Testing 16 moments of four fermion modes

The c are fermion operators, and n = c†c. Does any state have these means?
  (a) ⟨n₁⟩ = 0.66, ⟨n₂⟩ = 0.34, ⟨n₃⟩ = 0.34, ⟨n₄⟩ = 0.66, ⟨n₁n₂⟩ = 0.02, ⟨n₁n₃⟩ = 0.32, ⟨n₂n₄⟩ = 0.32, ⟨n₃n₄⟩ = 0.02, ⟨c†₁c₄⟩ = −0.16, ⟨c†₂c₃⟩ = 0.16, ⟨n₁c†₂c₃⟩ = 0.08, ⟨n₂c†₁c₄⟩ = −0.08, ⟨n₃c†₁c₄⟩ = −0.08, ⟨n₄c†₂c₃⟩ = 0.08, ⟨c†₁c†₂c₄c₃⟩ = 0.02, ⟨c†₁c†₃c₄c₂⟩ = 0.32
  (b) ⟨n₁⟩ = 0.85, ⟨n₂⟩ = 0.1, ⟨n₃⟩ = 0.05, ⟨n₄⟩ = 0.9, ⟨n₁n₂⟩ = 0, ⟨n₁n₃⟩ = 0.05, ⟨n₂n₄⟩ = 0.05, ⟨n₃n₄⟩ = 0.05, ⟨c†₁c₄⟩ = 0.05, ⟨c†₂c₃⟩ = 0.05, ⟨n₁c†₂c₃⟩ = 0.1, ⟨n₂c†₁c₄⟩ = 0, ⟨n₃c†₁c₄⟩ = 0.05, ⟨n₄c†₂c₃⟩ = 0.05, ⟨c†₁c†₂c₄c₃⟩ = 0, ⟨c†₁c†₃c₄c₂⟩ = −0.05
  (c) ⟨n₁⟩ = 0.04, ⟨n₂⟩ = 0.64, ⟨n₃⟩ = 0.8, ⟨n₄⟩ = 0.32, ⟨n₁n₂⟩ = 0.04, ⟨n₁n₃⟩ = 0, ⟨n₂n₄⟩ = 0.26, ⟨n₃n₄⟩ = 0.26, ⟨c†₁c₄⟩ = 0.08, ⟨c†₂c₃⟩ = −0.16, ⟨n₁c†₂c₃⟩ = 0, ⟨n₂c†₁c₄⟩ = 0.08, ⟨n₃c†₁c₄⟩ = 0, ⟨n₄c†₂c₃⟩ = 0.04, ⟨c†₁c†₂c₄c₃⟩ = 0.18, ⟨c†₁c†₃c₄c₂⟩ = 0
  (d) ⟨n₁⟩ = 0.15, ⟨n₂⟩ = 0.1, ⟨n₃⟩ = 0.85, ⟨n₄⟩ = 0.9, ⟨n₁n₂⟩ = 0.05, ⟨n₁n₃⟩ = 0.05, ⟨n₂n₄⟩ = 0.05, ⟨n₃n₄⟩ = 0.8, ⟨c†₁c₄⟩ = 0.15, ⟨c†₂c₃⟩ = 0.15, ⟨n₁c†₂c₃⟩ = −0.05, ⟨n₂c†₁c₄⟩ = 0.15, ⟨n₃c†₁c₄⟩ = 0.2, ⟨n₄c†₂c₃⟩ = 0.2, ⟨c†₁c†₂c₄c₃⟩ = 0.2, ⟨c†₁c†₃c₄c₂⟩ = −0.05

(a) For A = x₁·c†₁c†₂ + x₂·c†₁c†₃ + x₃·c†₂c†₄ + x₄·c†₃c†₄ with real x, every state has ⟨A†A⟩ = xᵀMx ≥ 0 (the Q condition). Here Mᵢⱼ is the real part of ⟨Oᵢ†Oⱼ⟩, for the operators O in A. The given means are real, so the adjoint of each operator has the same mean:
  M₁₁ = 1 − ⟨n₁⟩ − ⟨n₂⟩ + ⟨n₁n₂⟩; M₁₂ = −⟨c†₂c₃⟩ + ⟨n₁c†₂c₃⟩; M₁₃ = ⟨c†₁c₄⟩ − ⟨n₂c†₁c₄⟩; M₁₄ = ⟨c†₁c†₂c₄c₃⟩
  M₂₂ = 1 − ⟨n₁⟩ − ⟨n₃⟩ + ⟨n₁n₃⟩; M₂₃ = ⟨c†₁c†₃c₄c₂⟩; M₂₄ = ⟨c†₁c₄⟩ − ⟨n₃c†₁c₄⟩
  M₃₃ = 1 − ⟨n₂⟩ − ⟨n₄⟩ + ⟨n₂n₄⟩; M₃₄ = −⟨c†₂c₃⟩ + ⟨n₄c†₂c₃⟩
  M₄₄ = 1 − ⟨n₃⟩ − ⟨n₄⟩ + ⟨n₃n₄⟩
With the given numbers, M = [[0.02, −0.08, −0.08, 0.02], [−0.08, 0.32, 0.32, −0.08], [−0.08, 0.32, 0.32, −0.08], [0.02, −0.08, −0.08, 0.02]]. No principal 2 × 2 minor is negative. Completing squares,
  50xᵀMx = (x₁ − 4x₂ − 4x₃ + x₄)².

No square has a negative coefficient, which proves nothing by itself. But the means are those of |1100⟩ + 4|1010⟩ + 4|1001⟩ + 4|0101⟩ + |0011⟩ (created in the order of the modes), of squared norm 50.

(b) With the given numbers, M = [[0.05, 0.05, 0.05, 0], [0.05, 0.15, −0.05, 0], [0.05, −0.05, 0.05, 0], [0, 0, 0, 0.1]]. Completing squares,
  20xᵀMx = 2x₄² + (x₁ + x₂ + x₃)² + 2(x₂ − x₃)² − 2x₃².

The squared forms are independent, so a negative coefficient makes xᵀMx negative for some x, and no state has these means. For example, A = c†₁c†₂ − c†₁c†₃ − c†₂c†₄ demands 3 − 2⟨n₁⟩ − 2⟨n₂⟩ − ⟨n₃⟩ − ⟨n₄⟩ − 2⟨c†₁c₄⟩ + 2⟨c†₂c₃⟩ + ⟨n₁n₂⟩ + ⟨n₁n₃⟩ + ⟨n₂n₄⟩ − 2⟨n₁c†₂c₃⟩ + 2⟨n₂c†₁c₄⟩ + 2⟨c†₁c†₃c₄c₂⟩ ≥ 0, but 3 − 2·0.85 − 2·0.1 − 0.05 − 0.9 − 2·0.05 + 2·0.05 + 0.05 + 0.05 − 2·0.1 + 2·(−0.05) = −0.05.

(c) With the given numbers, M = [[0.36, 0.16, 0, 0.18], [0.16, 0.16, 0, 0.08], [0, 0, 0.3, 0.2], [0.18, 0.08, 0.2, 0.14]]. Completing squares,
  50xᵀMx = (5/3)(3x₃ + 2x₄)² + (1/3)(27x₁ + 12x₂ + x₄)² − 10(5x₁ + 2x₂)² + 25x₁².

No state has these means: A = c†₁c†₂ + c†₂c†₄ − 2c†₃c†₄ demands 6 − ⟨n₁⟩ − 2⟨n₂⟩ − 4⟨n₃⟩ − 5⟨n₄⟩ + 2⟨c†₁c₄⟩ + 4⟨c†₂c₃⟩ + ⟨n₁n₂⟩ + ⟨n₂n₄⟩ + 4⟨n₃n₄⟩ − 2⟨n₂c†₁c₄⟩ − 4⟨n₄c†₂c₃⟩ − 4⟨c†₁c†₂c₄c₃⟩ ≥ 0, but 6 − 0.04 − 2·0.64 − 4·0.8 − 5·0.32 + 2·0.08 + 4·(−0.16) + 0.04 + 0.26 + 4·0.26 − 2·0.08 − 4·0.04 − 4·0.18 = −0.3.

(d) With the given numbers, M = [[0.8, −0.2, 0, 0.2], [−0.2, 0.05, −0.05, −0.05], [0, −0.05, 0.05, 0.05], [0.2, −0.05, 0.05, 0.05]]. Completing squares,
  20xᵀMx = (−x₂ + x₃ + x₄)² + (4x₁ − x₂ + x₄)² − (x₂ − x₄)².

No state has these means: A = c†₁c†₂ + 2c†₁c†₃ + 2c†₂c†₄ − 2c†₃c†₄ demands 13 − 5⟨n₁⟩ − 5⟨n₂⟩ − 8⟨n₃⟩ − 8⟨n₄⟩ − 4⟨c†₁c₄⟩ + 4⟨c†₂c₃⟩ + ⟨n₁n₂⟩ + 4⟨n₁n₃⟩ + 4⟨n₂n₄⟩ + 4⟨n₃n₄⟩ + 4⟨n₁c†₂c₃⟩ − 4⟨n₂c†₁c₄⟩ + 8⟨n₃c†₁c₄⟩ − 8⟨n₄c†₂c₃⟩ − 4⟨c†₁c†₂c₄c₃⟩ + 8⟨c†₁c†₃c₄c₂⟩ ≥ 0, but 13 − 5·0.15 − 5·0.1 − 8·0.85 − 8·0.9 − 4·0.15 + 4·0.15 + 0.05 + 4·0.05 + 4·0.05 + 4·0.8 + 4·(−0.05) − 4·0.15 + 8·0.2 − 8·0.2 − 4·0.2 + 8·(−0.05) = −0.6.